Weighted clusters for a compass-type model on the kagome lattice with fully connected hexagons, K = (−1, −1, −1)

Spins 1/2 with Pauli matrices σ = (X, Y, Z) sit on the infinite kagome lattice with fully connected hexagons. Its 2D cell has three sites (A1 to A3), and A2(0,1) is A2 shifted by (0,1) cells. Each cell's 15 bonds form three symmetry classes:
class 1, K₁ = −1: x-bonds A1–A2, A1–A2(0,1), A1–A3, A1–A3(−1,1), A2–A3, A2–A3(−1,0) (making a connected net)
class 2, K₂ = −1: x-bonds A1–A2(1,0), A1–A2(−1,1), A1–A3(−1,0), A1–A3(0,1), A2–A3(0,−1), A2–A3(−1,1) (second neighbours, making separate nets)
class 3, K₃ = −1: y-bonds A1–A1(1,0), A2–A2(1,−1), A3–A3(0,1) (diameters of the hexagons, making chains)
H = Σ K σᵞᵢσᵞⱼ counts each bond once. Here γ is the bond's own axis. Bound the ground-state energy per site, e.

Bounds are rounded outwards (lower ones down, upper ones up), and a tiny safety margin can shift even round values. Gaps and percentages come from the printed numbers.

Let k₁, k₂, k₃ be the means of ⟨σᵞσᵞ⟩ over each class. Then e = −2k₁ − 2k₂ − k₃. A site's half of its bonds splits by axis into anticommuting sums, with norms (4, 1) at A1. Their squares add, so e ≥ −√(4² + 1²) ≥ −4.1232.

Any state bounds e from above. These repeat a unit along the given cell vectors, perhaps with commuting or disjoint gates on top, so that interval arithmetic can evaluate them on the infinite lattice.
optimized unit | repeated by | e ≤
three unentangled spins | (1,0) (0,1) | −4 + 10⁻⁶
three spins with 15 commuting gates exp(−iθSᶻSᶻ), one a bond, in local axes | (1,0) (0,1) | −4.0311
one 12-site cluster | (2,−2) (1,1) | −4.0156
one 12-site cluster joined by three 4-site gates | (2,0) (0,2) | −4.0286

For Anderson's cluster bound, spread one cell's total couplings, −6 for k₁, −6 for k₂ and −3 for k₃, over the matching terms in a cluster, to make an operator W. Averaged over its symmetry copies, ⟨W⟩ = 3e in the ground state, so e ≥ λ/3 for its lowest eigenvalue λ. The weights can be tuned, and other terms added with weights that cancel over equivalent places, since neither changes that average. These are six of 50 clusters tried with tuned weights, each the best trade-off of bound and simplicity in its size range, except III, picked as a weaker contrast:
I, a tetrahedron with one of its 20 neighbours: A1, A3, A2(1,0), A3(0,1), A3(0,2)
II, a tetrahedron with two of its 20 neighbours: A1, A3, A2(1,0), A3(0,1), A3(0,−1), A3(0,2)
III, a 6-site simplex: A1, A3, A1(1,0), A2(1,0), A2(0,1), A3(0,1)
IV, a class-2 triangle with six of its 18 neighbours: A1, A2(1,0), A3(0,1), A3, A1(1,0), A2(0,1), A1(−1,0), A3(0,2), A2(2,−1)
V, A1 with its ten neighbours: A1, A1(1,0), A1(−1,0), A2, A3, A2(0,1), A3(−1,1), A2(1,0), A3(−1,0), A3(0,1), A2(−1,1)
VI, a class-3 bond with ten of its 14 neighbours and two further sites: A1, A1(1,0), A1(−1,0), A1(2,0), A2, A3(1,0), A2(1,1), A3(−1,1), A1(0,1), A1(1,−1), A3(−1,0), A2(2,0), A2(−1,1), A3(1,1)

The table has certified lower bounds on e, with the number of free weights in brackets. The gap is from a row's best bound to the best trial state's energy, relative to that energy's magnitude, 4.0311.
cluster | sites | bonds by class | equal weights | tuned weights | added pair terms | added four-site terms | gap | seconds
I | 5 | 2+3+2 | −4.1302 | −4.0417 (2) | −4.0417 (6) | none free | 0.26% | 0.1
II | 6 | 2+3+3 | −4.0994 | −4.0381 (3) | −4.0359 (12) | −4.0359 (18) | 0.12% | 0.2
III | 6 | 6+6+3 | −4.0704 | none free | none free | none free | 0.97% | <0.1
IV | 9 | 6+6+6 | −4.0482 | −4.0346 (2) | −4.0334 (6) | −4.0334 (30) | 0.057% | 0.5
V | 11 | 14+12+6 | −4.0554 | −4.0355 (7) | −4.0334 (27) | not run | 0.057% | 2
VI | 14 | 12+16+7 | −4.0582 | −4.0343 (8) | −4.0317 (36) | not run | 0.015% | 60
On VI, tuned weights close 88% of the gap from −4.0582 and added pair terms 9.6%. The 5 sites of I beat the 6 of III by 0.0287.

Number the sites of I from 1 to 5. Each row's terms share its weight evenly.
for | terms | equal weight | mean in a ground state of that W | tuned weight
k₁ | 1–2, 2–3 | −6 | 0.987 | −6
k₂ | 1–3 | −2 | 1.000 | 9.1
k₂ | 1–4, 3–4 | −4 | 0.924 | −15.1
k₃ | 2–4 | −1.5 | 0.157 | −1.8
k₃ | 4–5 | −1.5 | 0.359 | −1.2
Equal weights let k₃ be 0.157 on 2–4 but 0.359 on the equivalent 4–5. Tuning gives these two terms the weights −1.8 and −1.2, and both means become 0.090 in a mixture of the tuned W's lowest states. With these rounded weights, interval Cholesky factorization proves W ≥ −12.1253, so e ≥ −4.0418. The table's −4.0417 comes from a separate certificate, with the weights tuned to seven decimals.

The best lower bound is the table's entry for VI with added pair terms, whose certificate isn't printed. So −4.0317 ≤ e ≤ −4.0311.

Retuning cluster IV, without added terms, at other values of K₃ gives these bounds, beside its uncertified means:
K₃ | e ≥ | k₁ | k₂ | k₃
−1.75 | −4.1158 | 0.96 | 0.96 | 0.15
−1.5 | −4.0825 | 0.98 | 0.98 | 0.12
−1.25 | −4.0556 | 0.98 | 0.98 | 0.10
−0.75 | −4.0190 | 0.99 | 0.99 | 0.05
−0.5 | −4.0083 | 1.00 | 1.00 | 0.03
0 | −4.0001 | 1.00 | 1.00 | 0.00
Used as a trial state at another K₃, the original ground state has energy e + (k₃)(K₃ + 1), which can't be below that row's bound. Since e ≤ −4.0311, K₃ = −0.75 gives k₃ ≥ (−4.0190 + 4.0311)/0.25 ≥ 0.048 and K₃ = −1.25 gives k₃ ≤ (−4.0556 + 4.0311)/(−0.25) ≤ 0.098.